Searching for the best lower bound from a fixed number of operators: 6 electrons in 5 orbitals of ethyl formate with its O3–C4 bond stretched to 2.75 Å

Ethyl formate (C₃H₆O₂, SMILES CCOC=O, with its heavy atoms numbered from the left), with its O3–C4 bond stretched from 1.32 to 2.75 Å. Bond lengths in Å: C4–O5 1.20. We keep 6 electrons in 5 localized RHF/6-31G orbitals, and freeze the other 34. Filled in the mean field: 1 = π(C4–O5), 2 = π′(C4–O5), 3 = σ(O3–C4). Empty: 4 = σ*(O3–C4–O5), 5 = π*(C4–O5).

Let a_p and b_p remove an up and a down electron from orbital p, and E_pq = a_p†a_q + b_p†b_q. Then H = Σ h_pq E_pq + ½ Σ (pq|rs) (E_pq E_rs − δ_qr E_ps) is defined by these rounded integrals, with h_pq = h_qp and (pq|rs) = (qp|rs) = (rs|pq). Any others are set to zero. That can drop small repulsion integrals, apart from their mean field, which we add to h. With that and the rounding, this H is only a model of the active space. Energies are in millihartree.
h11 = −2821, h22 = −2862, h33 = −1789, h44 = −2039, h55 = −2283, h13 = 1, h15 = 277, h23 = −147, h24 = −255, h34 = 295
(11|11) = 601, (11|22) = 571, (11|33) = 239, (11|44) = 383, (11|55) = 524, (22|22) = 662, (22|33) = 243, (22|44) = 400, (22|55) = 479, (33|33) = 471, (33|44) = 404, (33|55) = 283, (44|44) = 460, (44|55) = 419, (55|55) = 561
(12|12) = 27, (13|13) = 4, (14|14) = 11, (15|15) = 160, (23|23) = 24, (24|24) = 106, (25|25) = 15, (34|34) = 168, (35|35) = 10, (45|45) = 20
(11|15) = −109, (11|23) = 25, (11|24) = 100, (11|34) = −106, (22|15) = −131, (22|23) = 14, (22|24) = 146, (22|34) = −96, (33|15) = 44, (33|23) = −18, (33|24) = −71, (33|34) = 88, (44|15) = 23, (44|23) = 19, (44|24) = −27, (44|34) = −32, (55|15) = 13, (55|23) = 45, (55|24) = 24, (55|34) = −131
(12|13) = 2, (12|14) = 6, (12|25) = −12, (12|35) = 6, (12|45) = −14, (13|14) = −5, (13|25) = 4, (13|35) = 5, (13|45) = −7, (14|25) = −12, (14|35) = −6, (14|45) = 6, (15|23) = 26, (15|24) = −101, (15|34) = −23, (23|24) = −15, (23|34) = −58, (24|34) = −11, (25|35) = 5, (25|45) = −2, (35|45) = −13

E₀ is the lowest energy of this finite-basis H for 6 electrons with total spin 0. ⟨H⟩ is linear in the moments γ_pq = ⟨E_pq⟩ and Γ(pq|rs) = ⟨E_pq E_rs⟩ − δ_qr γ_ps, the spin-free one- and two-electron reduced density matrices (RDMs). As H is real, we can take the state to be real, with γ_pq = γ_qp and Γ(pq|rs) = Γ(rs|pq) = Γ(qp|sr). Minimizing ⟨H⟩ over all values of the moments that meet a chosen set of necessary conditions is a semidefinite program, and gives a lower bound (the variational 2-RDM method, or bootstrap).

Our operators are the excitations E_pq, the triplet excitations M_pq = √6 b_p†a_q, the singlet pairs S_pq = b_q a_p + b_p a_q, the triplet pairs T_pq = √6 a_q a_p, the hole pairs S† and T†, and c_p = √2 a_p and c†. The square roots only clear fractions. Averaging a state over all directions of its spin leaves γ and Γ unchanged, so we always do so, for trial states too. Then γ and Γ determine the averages of our operators' products. Normal ordering gives
⟨E_pq†E_rs⟩ = δ_pr γ_qs + Γ(qp|rs)
⟨M_pq†M_rs⟩ = 3δ_pr γ_qs − Γ(qp|rs) − 2Γ(qs|rp)
⟨S_pq†S_rs⟩ = Γ(pr|qs) + Γ(ps|qr)
⟨T_pq†T_rs⟩ = Γ(pr|qs) − Γ(ps|qr)
For holes, add 2δ_pq w_rs + 2δ_rs w_pq − δ_ps w_rq − δ_rq w_ps to each Γ(pq|rs), where w = δ − γ.

The N-representability conditions that we impose are:
- Sum rules, two for the number of electrons and one for the total spin: Σ γ_pp = 6, Σ_r Γ(pq|rr) = 5γ_pq and Σ_r Γ(pr|rq) = −γ_pq.
- Box bounds: 0 ≤ γ_pp ≤ 2, 0 ≤ Γ(pp|qq) ≤ 4, and any other γ is within ±1 and Γ within ±2.
- ⟨A†A⟩ ≥ 0 for each single operator A above.
- The square O†O has ⟨O†O⟩ ≥ 0 for every real combination O of the operators in a chosen basis, so that their moment matrix ⟨A†B⟩ is positive semidefinite. It has a block for each type of operator, and the constant 1 counts as type E. Complete blocks give the P (S, T), Q (S†, T†) and G (E, M) conditions.

This H is small enough to diagonalize, so we do that first. To make a trial state, we take the main kets of the exact lowest state, and optimize and round their amplitudes. This trial state, which we don't normalize, gives an upper bound. In its kets, pq creates the singlet pair a_p†b_q† + a_q†b_p†, and pp creates a_p†b_p†.
ψ = 100|11 22 33⟩ − 33|11 22 44⟩ − 16|22 33 55⟩ − 10|11 22 34⟩ − 8|11 23 44⟩ − 8|11 33 44⟩ + 7|15 24 33⟩ + 6|22 44 55⟩ + 3|15 22 33⟩ − 3|15 22 44⟩ + 3|15 23 44⟩ + 3|15 33 44⟩ − 3|24 33 55⟩ − 2|13 22 45⟩ + |11 23 55⟩ − |12 33 45⟩ + |22 34 55⟩
Its energy is U ≈ −9229.299, and its correlation energy, counted from its first ket, is 121. The orbitals hold 1.92, 1.95, 1.78, 0.27 and 0.08 electrons. By the gap we mean U minus the lower bound, and by a gain or loss a rise or fall of the lower bound. We also solve with complete blocks beforehand, and use that bound and E₀ to judge our progress and decide when to stop.

We start with the operators that act only within orbitals {1, 3, 4, 5}:
Block E: all but E12, E21, E22, E23, E24, E25, E32, E42 and E52
Block M: all but M12, M21, M22, M23, M24, M25, M32, M42 and M52
Block S: all but S12, S22, S23, S24 and S25
Block S†: all but S12†, S22†, S23†, S24† and S25†
Block T: all but T12, T23, T24 and T25
Block T†: all but T12†, T23†, T24† and T25†
Block c: all but c2
Block c†: all but c2†
The bound is then −13399.

We may add 14 operators, and want the smallest gap. We first choose them greedily. At each step we look for single operators or small groups that would rule out the current minimizer, and shortlist them, mainly by cheap estimates that use ψ. We try each candidate by solving again, and keep the one that raises the bound most per operator. Those that we show or work through are picked afterwards: the winner, and a sample that favours large gains and violations. Choices are made before rounding, and ties or very near ties are broken arbitrarily. Gains, losses and computed bounds follow from the rounded gaps, so a very small gain or loss shows as zero. Moments, matrix entries, weights and other diagnostics are each rounded from unrounded values, so they can disagree in the last digits, or show as zero when small. Numbers are computed in floating point unless they are called proved. Proved bounds are rounded outwards, and the windows between them come from the printed numbers, as do percentages. By the minimizer we mean the optimal moments, taken near their analytic centre if they aren't unique.

The dual solution is a certificate: it writes ⟨H⟩ as the bound plus nonnegative terms, such as weighted squares. A term's slack is its value in ψ, so the slacks add up to the gap and show where the bound, or ψ, falls short. In a tight certificate, an operator's square can therefore have a large weight only if the operator nearly annihilates ψ. A certificate's split into squares isn't unique, so squares that we quote in different places can come from different splits.

Step 1. The gap is 4170. We try 36 candidates, and show 8.
Terms with most slack, taking at most one from each block: 243(2 − Γ(24|33)) has 479; 202(2 − Γ(15|42)) has 416.
(a) The minimizer has Γ(24|55) = 2 (0.03 in ψ; coefficient 48 in ⟨H⟩, counting every term with this moment), Γ(22|55) = 0.17, Γ(25|52) = −0.08, Γ(25|54) = −0.40, Γ(44|55) = 0.07 and Γ(45|54) = −0.04. For O = T25 − T45,
⟨O†O⟩ = [Γ(22|55) − Γ(25|52)] + [Γ(44|55) − Γ(45|54)] − 2[Γ(24|55) − Γ(25|54)] = 0.25 + 0.11 − 4.80 = −4.44, against 0.18 in ψ.
Adding T25 would constrain Γ(15|42), Γ(24|55), Γ(15|32), Γ(23|55) and 3 more, whose box-bound terms have slack 416 + 105 + 104 + 80 + 143 = 848. It gains 94.
(b) The minimizer has Γ(15|42) = 2 (−0.06 in ψ; coefficient −202 in ⟨H⟩), γ44 = 0.23, γ55 = 0.08, Γ(15|51) = 0.00, Γ(15|55) = −0.02, Γ(24|42) = −0.23 and Γ(55|55) = 0.08. For O = E24 − 0.7 E15 − 0.7 E55,
⟨O†O⟩ = [γ44 + Γ(24|42)] + 0.49[γ55 + Γ(15|51)] + 0.49[γ55 + Γ(55|55)] − 1.4Γ(15|42) − 1.4Γ(24|55) + 0.98Γ(15|55) = 0.00 + 0.04 + 0.08 − 2.80 − 2.80 − 0.02 = −5.50, against 0.21 in ψ.
Adding E24 would constrain Γ(24|33), Γ(15|42), Γ(15|24), Γ(24|44) and 3 more, whose box-bound terms have slack 479 + 416 + 353 + 303 + 342 = 1893. It gains 2123.
(c) The minimizer has Γ(23|55) = −2 (0.00 in ψ; coefficient 90 in ⟨H⟩), Γ(25|53) = −2 (0.00 in ψ; coefficient 10 in ⟨H⟩), Γ(33|55) = 0.09 and Γ(35|53) = −0.04. For O = S25 + S35,
⟨O†O⟩ = [Γ(22|55) + Γ(25|52)] + [Γ(33|55) + Γ(35|53)] + 2[Γ(23|55) + Γ(25|53)] = 0.09 + 0.05 − 8.00 = −7.86, against 0.12 in ψ.
Adding S25 would constrain Γ(15|42), Γ(24|55), Γ(15|32), Γ(23|55) and 3 more, whose box-bound terms have slack 416 + 105 + 104 + 80 + 143 = 848. It gains 315.
Gains from other candidates: E23 → 885; E24 and E42 → 2503; E32 → 916; M12 → 868; M23 → 981.
We keep E24, which moves an electron from σ*(O3–C4–O5) to π′(C4–O5). Since E24 puts an electron into the nearly full π′(C4–O5), it nearly annihilates ψ, and its square averages to only 0.067 there. The new certificate has E24 in the square of E33 − 0.99 E24 + 0.53 E15 − 2.55 + …, with weight 194, and its cross terms with E24 supply all of the coefficient −202 of Γ(15|42) in ⟨H⟩.

Step 2. The gap is 2047. We try 34 candidates, and show 9.
Terms with most slack: 116(2 − Γ(23|43)) has 231; 112(2 − Γ(23|34)) has 223; 106(2 + Γ(24|24)) has 198.
(a) The minimizer has Γ(15|23) = −2 (−0.01 in ψ; coefficient 52 in ⟨H⟩) and Γ(23|55) = −2 (0.00 in ψ; coefficient 90 in ⟨H⟩). For A = M52, B = M13 and C = M53,
⟨A†A⟩ = 3γ22 − 2Γ(22|55) − Γ(25|52) = 3.31
⟨A†B⟩ = −Γ(13|25) − 2Γ(15|23) = 6, ⟨B†B⟩ = 3γ33 − 2Γ(11|33) − Γ(13|31) = 0.15
⟨A†C⟩ = 3γ23 − 2Γ(23|55) − Γ(25|53) = 9, ⟨B†C⟩ = −Γ(13|35) − 2Γ(15|33) = −0.73, ⟨C†C⟩ = 3γ33 − 2Γ(33|55) − Γ(35|53) = 5.60
So O = A − 0.8B − 0.7C has ⟨O†O⟩ = −17, against 8.0 in ψ.
Adding M52 would constrain Γ(15|23), Γ(23|55), Γ(25|53), Γ(12|54) and 8 more, whose box-bound terms have slack 103 + 80 + 64 + 56 + 203 = 506. It gains 457.
(b) The minimizer has Γ(23|55) = −2 (0.00 in ψ; coefficient 90 in ⟨H⟩), Γ(25|53) = −2 (0.00 in ψ; coefficient 10 in ⟨H⟩), γ55 = 0.06, Γ(22|55) = 0.07, Γ(25|52) = −0.02, Γ(33|55) = 0.10 and Γ(35|53) = −0.05. For O = M25 − M35,
⟨O†O⟩ = [3γ55 − 2Γ(22|55) − Γ(25|52)] + [3γ55 − 2Γ(33|55) − Γ(35|53)] + 2[2Γ(23|55) + Γ(25|53)] = 0.06 + 0.03 − 12.00 = −11.91, against 0.1 in ψ.
Adding M25 would constrain Γ(15|23), Γ(23|55), Γ(25|53), Γ(12|54) and 7 more, whose box-bound terms have slack 103 + 80 + 64 + 56 + 182 = 485. It gains 471.
(c) The minimizer has Γ(23|34) = 2 (0.01 in ψ; coefficient −116 in ⟨H⟩), γ24 = 1.00 (0.01 in ψ; coefficient −510 in ⟨H⟩), γ22 = 1.14, γ44 = 0.93, Γ(23|32) = −1.02 and Γ(34|43) = −0.86. For O = E32 − E34,
⟨O†O⟩ = [γ22 + Γ(23|32)] + [γ44 + Γ(34|43)] − 2[γ24 + Γ(23|34)] = 0.12 + 0.07 − 6.00 = −5.81, against 0.44 in ψ.
Adding E32 would constrain Γ(23|43), Γ(23|34), Γ(23|33), Γ(15|32) and 5 more, whose box-bound terms have slack 231 + 223 + 127 + 104 + 287 = 972. It gains 1109.
Gains from other candidates: M23 → 686; S22 → 412; S24 → 393; S22† → 440; T25 → 134; T23† → 277.
We keep E32, which moves an electron from π′(C4–O5) to σ(O3–C4).

In tables, O combines the new operators, and perhaps some already in the basis, so that its square has a negative average at the minimizer.

Step 3. The gap is 938. We try 34 candidates, and show 8.
Slack in each block or other part of the certificate, leaving out any that rounds to zero: box bounds 773, single operators 6, E 138, M 4, S 1, S† 13, T 2, T† 1.
Terms with most slack: 106(2 + Γ(24|24)) has 198; the square of E32 − 0.56 E24 + 0.49 E55 − 1.63 + … with weight 132 has 92.
The off-diagonal moments that lower the minimizer's energy most, relative to ψ, are Γ(24|24) = −2 (−0.13 in ψ; coefficient 106 in ⟨H⟩), γ24 = 0.37 (0.01 in ψ; coefficient −510 in ⟨H⟩) and Γ(15|24) = 0.92 (0.25 in ψ; coefficient −202 in ⟨H⟩).
The minimizer has Γ(12|52) = 2 (0.00 in ψ; coefficient −24 in ⟨H⟩), γ11 = 1.96, γ22 = 1.55, γ55 = 0.09, Γ(11|55) = 0.09, Γ(15|51) = −0.04 and Γ(22|22) = 1.10. For O = S15† − S22†,
⟨O†O⟩ = [2 − γ11 − γ55 + Γ(11|55) + Γ(15|51)] + [4 − 4γ22 + 2Γ(22|22)] − 4Γ(12|52) = 0.00 + 0.00 − 8.00 = −8.00, against 0.08 in ψ.
Adding S22† would constrain Γ(24|24), Γ(12|12), Γ(23|23), Γ(12|52) and Γ(25|25), whose box-bound terms have slack 198 + 54 + 49 + 48 + 30 = 379. It gains 373.
Other candidates:
add | O | ⟨O†O⟩ | in ψ | gain
E21 | E21 + 0.8 E13 + 0.8 E14 | −6.0 | 0.09 | 195
E25 | E25 + 0.7 E13 + 0.7 E35 | −5.5 | 0.05 | 183
M12 | M12 + M45 | −12 | 0.4 | 216
M25 | M14 + M25 | −12 | 0.1 | 255
M52 | M52 − 0.9 M35 + 0.9 M45 | −17 | 5.7 | 186
S22 | S22 − 0.9 S15 + 0.8 S55 | −11 | 4.0 | 307
T24† | T24† + 0.9 T34† | −2.1 | <0.01 | 28
We keep S22†, which puts a singlet pair into π′(C4–O5). Since S22† puts an electron into the nearly full π′(C4–O5), it nearly annihilates ψ, and its square averages to only 0.027 there. The new certificate has S22† in the square of S22† + 0.41 S44† + 0.1 S11† − 0.09 S15† + …, with weight 65, and its cross terms with S22† supply all of the coefficient 106 of Γ(24|24) in ⟨H⟩.

Step 4. The gap is 565. We try 30 candidates, and show 8.
Terms with most slack: the square of E32 − 0.51 E24 + 0.44 E55 − 1.44 + … with weight 135 has 92; 28(2 − Γ(12|54)) has 56.
(a) The minimizer has Γ(13|52) = −2 (0.00 in ψ; coefficient 8 in ⟨H⟩), Γ(12|53) = −2 (0.00 in ψ; coefficient 12 in ⟨H⟩), γ22 = 1.58, γ55 = 0.07, Γ(11|22) = 3.13, Γ(12|21) = −1.58, Γ(33|55) = 0.07 and Γ(35|53) = −0.01. For O = M12 − M35,
⟨O†O⟩ = [3γ22 − 2Γ(11|22) − Γ(12|21)] + [3γ55 − 2Γ(33|55) − Γ(35|53)] + 2[Γ(12|53) + 2Γ(13|52)] = 0.06 + 0.08 − 12.00 = −11.86, against 0.2 in ψ.
Adding M12 would constrain Γ(12|54), Γ(12|45), Γ(14|52), Γ(12|41) and 5 more, whose box-bound terms have slack 56 + 55 + 48 + 32 + 96 = 287. It gains 223.
(b) The minimizer has γ33 = 1.74, Γ(11|33) = 3.45, Γ(13|31) = −1.70, Γ(22|55) = 0.08 and Γ(25|52) = −0.07. For O = M13 − M25,
⟨O†O⟩ = [3γ33 − 2Γ(11|33) − Γ(13|31)] + [3γ55 − 2Γ(22|55) − Γ(25|52)] + 2[2Γ(12|53) + Γ(13|52)] = 0.02 + 0.12 − 12.00 = −11.86, against 0.3 in ψ.
Adding M25 would constrain Γ(12|54), Γ(14|25), Γ(14|52), Γ(12|53) and 5 more, whose box-bound terms have slack 56 + 50 + 48 + 24 + 72 = 250. It gains 245.
(c) The minimizer has Γ(13|52) = −2 (0.00 in ψ; coefficient 8 in ⟨H⟩) and Γ(14|52) = 2 (0.00 in ψ; coefficient −24 in ⟨H⟩). For A = E25, B = E13 and C = E14,
⟨A†A⟩ = γ55 + Γ(25|52) = 0
⟨A†B⟩ = Γ(13|52) = −2, ⟨B†B⟩ = γ33 + Γ(13|31) = 0.05
⟨A†C⟩ = Γ(14|52) = 2, ⟨B†C⟩ = γ34 + Γ(13|41) = −0.01, ⟨C†C⟩ = γ44 + Γ(14|41) = 0.02
So O = A + 0.7B − 0.7C has ⟨O†O⟩ = −5.6, against 0.07 in ψ.
Adding E25 would constrain Γ(14|25), Γ(14|52), Γ(25|35), Γ(13|25) and 3 more, whose box-bound terms have slack 50 + 48 + 20 + 16 + 36 = 170. It gains 194.
Gains from other candidates: E12 → 222; E21 → 204; S12 → 88; S25 → 114; S12† → 109.
We keep M25, which moves an electron from π*(C4–O5) to π′(C4–O5) and flips its spin.

Steps 5 to 14, showing only what we keep:
step | gap | add | O | ⟨O†O⟩ | in ψ | gain
5 | 320 | E12 | E12 + 0.7 E31 − 0.6 E54 | −4.8 | 0.23 | 140
6 | 179.8 | E42 | E15 − 0.7 E24 − 0.7 E42 + 0.7 E44 | −0.43 | 0.84 | 65.6
7 | 114.2 | E23 | E23 − E34 | −0.59 | 0.28 | 67.7
8 | 46.5 | E25 | E25 + 0.7 E35 − 0.4 E41 | −1.0 | 0.35 | 16.7
9 | 29.84 | S23† | S23† − 0.8 S34† | −0.20 | 0.004 | 5.59
10 | 24.25 | E21 | E21 + 0.9 E35 | −0.33 | 0.043 | 4.68
11 | 19.57 | S12† | S12† − 0.3 S45† | −0.17 | 0.078 | 4.98
12 | 14.59 | S24† | S22† + 0.9 S24† − 0.3 S33† | −0.095 | 0.0069 | 2.66
13 | 11.93 | S25† | S25† + 0.8 S14† | −0.081 | 0.018 | 1.78
14 | 10.15 | T12† | T12† + 0.1 T45† | −0.024 | 0.017 | 1.31

With 14 operators added, the bound is −9238.14 and the gap is 8.84.

Later choices can make earlier ones redundant, so we next try swaps. We take out each of the added operators in turn, try up to 20 likely others in its place, and list the best of them. For up to seven rounds we make the best swap, unless it gains very little. After the first round, a table may show only the best swap and a random sample of the others.

Swap 1. The gap is 8.84.
Slack by part: E 5.4, M 0.7, S 0.1, S† 2.3, T† 0.3.
Terms with most slack: the square of E34 + 0.88 E24 + 0.75 E23 − 0.66 + … with weight 27 has 2.0; the square of S22† + 0.36 S33† + 0.34 S23† + 0.31 S11† + … with weight 52 has 0.9.
Off the diagonal, the energy is lowered most by Γ(11|24) = −0.05 (−0.01 in ψ; coefficient 200 in ⟨H⟩), Γ(22|24) = −0.020 (0.001 in ψ; coefficient 292 in ⟨H⟩) and Γ(15|24) = 0.283 (0.254 in ψ; coefficient −202 in ⟨H⟩).
take out | gap without it | put in | gap then
E12 | 8.89 | T25† | 7.18
E21 | 10.47 | T25† | 7.38
E23 | 11.89 | T25† | 7.21
E24 | 89.8 | T25† | 51.5
E25 | 8.95 | T25† | 7.67
E32 | 10.02 | T25† | 7.93
E42 | 40.3 | T25† | 37.9
M25 | 9.11 | T25† | 7.26
S12† | 15.17 | M42 | 12.49
S22† | 52.6 | S22 | 21.01
S23† | 14.00 | M24 | 12.77
S24† | 12.71 | T24† | 11.62
S25† | 10.90 | M21 | 9.14
T12† | 10.15 | T25† | 9.51
Without E12, the minimizer has γ55 = 0.112 (0.079 in ψ). For A = T25†, B = T14† and C = T35†,
⟨A†A⟩ = 6 − 3γ22 − 3γ55 + Γ(22|55) − Γ(25|52) = 0.081
⟨A†B⟩ = Γ(12|45) − Γ(15|42) = 0.126, ⟨B†B⟩ = 6 − 3γ11 − 3γ44 + Γ(11|44) − Γ(14|41) = 0.19
⟨A†C⟩ = −3γ23 + Γ(23|55) − Γ(25|53) = −0.13, ⟨B†C⟩ = Γ(13|45) − Γ(15|43) = 0.08, ⟨C†C⟩ = 6 − 3γ33 − 3γ55 + Γ(33|55) − Γ(35|53) = 0.56
So O = A − 0.6B + 0.3C has ⟨O†O⟩ = −0.058, against 0.0072 in ψ.
We swap E12 for T25†.

Swap 2. The gap is 7.18.
take out | gap without it | put in | gap then
E21 | 7.43 | T24† | 6.76
E23 | 7.25 | T24† | 6.64
E24 | 51.7 | M24 | 49.6
S12† | 13.28 | M24 | 11.29
S23† | 13.13 | M24 | 11.86
Without E23, the minimizer has Γ(23|44) = 0.089 (0.106 in ψ; coefficient 38 in ⟨H⟩) and Γ(22|44) = 0.430 (0.460 in ψ). For A = T24† and B = T34†,
⟨A†A⟩ = 6 − 3γ22 − 3γ44 + Γ(22|44) − Γ(24|42) = 0
⟨A†B⟩ = −3γ23 + Γ(23|44) − Γ(24|43) = −0.029, ⟨B†B⟩ = 6 − 3γ33 − 3γ44 + Γ(33|44) − Γ(34|43) = 0
So O = A + B has ⟨O†O⟩ = −0.058, against 0.0054 in ψ.
We swap E23 for T24†.

Swap 3. The gap is 6.64.
take out | gap without it | put in | gap then
M25 | 6.70 | T23† | 6.48
S12† | 13.24 | M42 | 11.13
S22† | 199.7 | S22 | 58.4
S23† | 20.62 | E23 | 12.39
S24† | 44.8 | E23 | 10.82
T25† | 10.80 | E23 | 8.62
Without M25, the minimizer has γ55 = 0.100 (0.079 in ψ) and Γ(12|53) = −0.019 (0.000 in ψ; coefficient 12 in ⟨H⟩). For A = T15† and B = T23†,
⟨A†A⟩ = 6 − 3γ11 − 3γ55 + Γ(11|55) − Γ(15|51) = 0
⟨A†B⟩ = Γ(12|53) − Γ(13|52) = −0.032, ⟨B†B⟩ = 6 − 3γ22 − 3γ33 + Γ(22|33) − Γ(23|32) = 0.028
So O = A + 0.7B has ⟨O†O⟩ = −0.031, against 0.0025 in ψ.
We swap M25 for T23†.

Swap 4. The gap is 6.48.
Slack by part: E 3.2, M 0.1, S 0.2, S† 2.0, T† 1.0.
Off the diagonal, the energy is lowered most by Γ(11|24) = −0.040 (−0.013 in ψ; coefficient 200 in ⟨H⟩), Γ(24|24) = −0.18 (−0.13 in ψ; coefficient 106 in ⟨H⟩) and Γ(15|15) = −0.331 (−0.300 in ψ; coefficient 160 in ⟨H⟩).
take out | gap without it | put in | gap then
E21 | 6.52 | S22 | 6.38
E24 | 51.5 | M24 | 48.8
E42 | 37.1 | E23 | 35.6
S23† | 20.51 | E23 | 12.56
S25† | 12.96 | M21 | 7.18
T24† | 7.30 | M24 | 7.13
We swap E21 for S22.

Swap 5. The gap is 6.38.
Terms with most slack: the square of E15 − 0.68 E24 + 0.49 E33 − 1.2 + … with weight 208 has 1.7; the square of S22† + 0.39 S11† + 0.36 S33† + 0.36 S23† + … with weight 56 has 0.6.
take out | gap without it | put in | gap then
E24 | 50.7 | M24 | 48.3
E25 | 7.14 | M25 | 6.78
E32 | 6.97 | E23 | 6.50
E42 | 36.7 | E23 | 35.5
S22 | 6.52 | E23 | 6.38
S12† | 18.65 | M25 | 12.81
S22† | 58.9 | E23 | 54.8
S23† | 28.67 | E21 | 20.42
S24† | 66.8 | S24 | 33.4
S25† | 31.9 | M21 | 6.99
T12† | 8.57 | E23 | 8.14
T23† | 6.68 | M42 | 6.46
T24† | 7.47 | E21 | 7.19
T25† | 19.57 | E23 | 9.82
These swaps would gain very little, if anything, so we stop.

A greedy search favours the blocks that it has already opened. So for each block that lacks more than 5 operators at the start, we also try filling it first, and using the others only once it stops gaining. In both stages we undo any last steps that gain little per operator. These are the operators picked, with the gap after each:
Block E first: E24 → 2047; E32 → 938; E42 → 688; E12 → 471; E25 → 209.5; E23 → 127.2; E21 → 68.9; E52 → 38.8; S22† → 27.80; M24 → 19.56; S12† → 16.15; S23† → 12.88; S24† → 10.97; T25† → 9.79.
Block M first: M24 → 2791; M23 → 2161; M12 → 1537; M25 → 988; M42 → 695; M32 → 606; M21 → 542; M52 → 492; E24 → 122.6; E42 → 50.7; E23 → 31.5; S22† → 24.11; S23† → 18.06; T25† → 13.75.
We also try a beam search, with a tighter shortlist. It extends each basis by only its most promising candidates, and keeps the best four such bases of each size, counting those with equal gaps as one. It picks these, with the gap after each: E24 → 2047; E32 → 938; S22† → 565; E21 → 361; E25 → 176.2; E42 → 68.8; E23 → 30.9; S23† → 24.27; S12† → 16.80; S24† → 12.55; S25† → 10.86; T12† → 9.23; T25† → 7.30; T24† → 6.66.

We can also work downwards, by completing blocks and then repeatedly dropping the new operators that the certificate needs least, until few enough are left:
blocks completed | new operators | gap with them all | left after pruning | gap
all | 38 | 5.21 | E24, E25, E32, E42, M24, M42, S12†, S22†, S23†, S24†, S25†, T12†, T24†, T25† | 6.13

The best choice that we kept is E24, E25, E32, E42, M24, M42, S12†, S22†, S23†, S24†, S25†, T12†, T24† and T25†, with a gap of 6.13 against the greedy 8.84. It has 10 operators in common with the greedy choice.

Completing every block, which gives all of P, Q and G, would leave a gap of 5.21. Adding the T1 and T2 conditions as well, ⟨O†O + OO†⟩ ≥ 0 for every cubic O, would leave 0.937.

The sum-of-squares certificate for the conditions that we chose, rounded to rational numbers and verified in exact arithmetic, proves E₀ ≥ −9235.43. These are some of its main squares:
weight | operator | slack
220 | E15 − 0.61 E24 + 0.47 E33 − 1.21 + … | 1.6
124 | S34† + 0.66 S33† − 0.41 S23† + 0.15 S44† + … | 0.1
57 | T25† − 0.58 T14† + 0.31 T35† − 0.14 T13† + … | 0.6
55 | E34 + 0.57 E33 + 0.39 E44 − 0.35 E55 + … | 0.3
30 | S33† + 0.74 S23† − 0.66 S24† + 0.28 S44† + … | 0.1
14 | M34 − 0.51 M44 − 0.44 M43 − 0.43 M24 + … | 0.2
To see why S34† and S33† go together, note that S34†|11 22 34⟩ = −S33†|11 22 44⟩. These kets have amplitudes −10 and −33 in ψ, so they cancel in S34† + 0.3 S33†. Its square averages to 0.0028 in ψ, against 0.034 for S34† alone.
Note that T25†|11 23 44⟩ = −T35†|11 22 44⟩. These kets have amplitudes −8 and −33 in ψ, so they cancel in T25† + 0.24 T35†. Its square averages to 0.066 in ψ, against 0.10 for T25† alone.
The sum E33 + E44 counts the electrons in σ(O3–C4) and σ*(O3–C4–O5) together, and that number fluctuates much less than its parts: its variance is 0.059 in ψ, against 0.36 for E33 alone.

With the trial state, we have proved −9235.43 ≤ E₀ ≤ −9229.29, a window of 6.14, or 5.1% of ψ's correlation energy. Our earlier diagonalization gave E₀ ≈ −9230.04, so the lower bound is off by 5.39 and the upper by 0.75.